Free energy of a lattice gas with plaquette interactions

Each site of the infinite square lattice is empty (0) or occupied (1). Every 2×2 block has Boltzmann weight 2 with no particle or just a diagonal pair; 1 with one particle, just an adjacent pair or four particles; and is otherwise forbidden. Bound κ = lim Z^(1/N), where Z sums these weights on a rectangle of N sites with free boundaries. The free energy per site is −kT ln κ.

Bounds are rounded outwards (lower ones down, upper ones up), and the gaps between them come from the printed numbers.

Let λₙ and μₙ be the growth factors of Z per row on an open strip and on a cylinder, with rows of n sites. Building Z column by column instead uses a matrix S that is symmetric, because the weights are mirror symmetric. Rayleigh's principle for S, with half of a strip as trial vector, gives κ^(n−m) ≥ λₙ/λₘ for odd m < n, and tr Sⁿ gives κⁿ ≤ μₙ for even n (Calkin–Wilf).

Each growth factor is the top eigenvalue of a transfer matrix T. Rows equivalent under spatial symmetry form one class. Entry (i, j) sums the weights of all rows of class j that can follow one of class i. Rows that are forbidden, or that nothing can follow, are left out.

Strip of 1, on 0, 1: T = [1 1; 1 1], so λ₁ = 2.
Strip of 2, on 00, 01, 11: T = [2 2 1; 1 3 0; 1 0 1] has the characteristic factor x³ − 6x² + 8x − 1, so λ₂ ≈ 4.1149.
Cylinder of 2, joined both ways round, on 00, 01, 11: T = [4 2 1; 1 5 0; 1 0 1] has the characteristic factor x³ − 10x² + 26x − 13, so μ₂ ≈ 6.0687.
Strip of 3, on 000, 001, 010, 011, 101, 111: T = [4 4 1 2 1 1; 2 3 2 2 1 0; 1 4 1 0 4 0; 1 2 0 1 0 0; 1 2 4 0 1 0; 1 0 0 0 0 1] maps (17, 13, 14, 5, 12, 2) to (158, 123, 131, 48, 111, 19), so 111/12 ≤ λ₃ ≤ 48/5. Numerically, λ₃ ≈ 9.3723.
Cylinder of 3, on 000, 001, 011, 111: T = [8 6 3 1; 2 6 4 0; 1 4 1 0; 1 0 0 1] maps (22, 11, 6, 2) to (262, 134, 72, 24), so 262/22 ≤ μ₃ ≤ 134/11. Numerically, μ₃ ≈ 12.025.
Strip of 4, on 0000, 0001, 0010, 0011, 0101, 0110, 0111, 1001, 1011, 1111: T = [8 8 4 4 2 1 2 2 2 1; 4 6 5 1 3 2 2 2 1 0; 2 5 4 2 5 0 0 2 4 0; 2 1 2 4 0 0 0 0 1 0; 1 3 5 0 9 0 0 2 0 0; 1 4 0 0 0 1 0 4 0 0; 1 2 0 0 0 0 1 0 0 0; 2 4 4 0 4 4 0 2 0 0; 1 1 4 1 0 0 0 0 1 0; 1 0 0 0 0 0 0 0 0 1] maps (264, 203, 177, 66, 168, 84, 33, 158, 61, 13) to (5645, 4340, 3783, 1410, 3586, 1792, 703, 3372, 1302, 277), so 703/33 ≤ λ₄ ≤ 5645/264. Numerically, λ₄ ≈ 21.367.
Cylinder of 4, on 0000, 0001, 0011, 0101, 0111, 1111: T = [16 16 8 2 4 1; 4 13 4 5 4 0; 2 4 6 0 0 0; 1 10 0 17 0 0; 1 4 0 0 1 0; 1 0 0 0 0 1] maps (135, 74, 26, 80, 16, 5) to (3781, 2070, 722, 2235, 447, 140), so 722/26 ≤ μ₄ ≤ 3781/135. Numerically, μ₄ ≈ 27.966.
Cylinder of 6, on 000000, 000001, 000011, 000101, 000111, 001001, 001011, 001111, 010101, 010111, 011011, 011111, 111111: T = [64 96 48 24 24 12 24 12 2 6 3 6 1; 16 60 20 33 9 12 28 4 5 9 4 4 0; 8 20 17 4 4 8 12 4 0 0 1 0 0; 4 33 4 42 4 12 20 0 17 16 0 0 0; 4 9 4 4 8 0 0 0 0 1 0 0 0; 4 24 16 24 0 12 32 0 8 0 16 0 0; 2 14 6 10 0 8 20 0 0 0 0 0 0; 2 4 4 0 0 0 0 2 0 0 0 0 0; 1 15 0 51 0 12 0 0 65 0 0 0 0; 1 9 0 16 1 0 0 0 0 1 0 0 0; 1 8 2 0 0 16 0 0 0 0 1 0 0; 1 4 0 0 0 0 0 0 0 0 0 1 0; 1 0 0 0 0 0 0 0 0 0 0 0 1], so μ₆ ≈ 142.46.

Each eigenvalue lies between a Rayleigh quotient and the largest ratio (Tv)ᵢ/vᵢ of a positive vector (Collatz–Wielandt), and what follows uses those enclosures unrounded, or the exact values. The table skips some odd n, takes the best m, and gives the least gap so far in ln κ over the estimated entropy, Δ ≈ 0.435 per site.
n | m | κ ≥ | κ ≤ | gap/Δ | time
2 | 1 | 2.0574 | 2.4635 | 41% | <0.01 s
3 | 1 | 2.1647 | – | 30% | <0.01 s
4 | 3 | 2.2798 | 2.2997 | 2.0% | <0.01 s
5 | 3 | 2.2809 | – | 1.9% | <0.01 s
6 | 5 | 2.2827 | 2.2854 | 0.27% | <0.01 s
8 | 7 | 2.28303 | 2.28348 | 0.045% | <0.01 s
10 | 9 | 2.283096 | 2.283182 | 0.0087% | 0.01 s
12 | 11 | 2.283110 | 2.283129 | 0.0019% | 0.04 s
14 | 13 | 2.2831139 | 2.2831178 | 0.00039% | 0.2 s
16 | 15 | 2.28311471 | 2.28311558 | 8.8×10⁻⁵% | 0.7 s

Altogether 0.82554061 ≤ ln κ ≤ 0.82554100. With all weights raised to the powers 1 ∓ 0.002, μ₁₆ gives κ ≤ 2.28133745 and κ ≤ 2.28489752. As ln κ is convex in that power, chords to κ ≥ 2.28311471 bound its slope, the mean log weight per site: 0.38936 ≤ ⟨ln w⟩ ≤ 0.39029. So the entropy has 0.43525 ≤ ln κ − ⟨ln w⟩ ≤ 0.43619.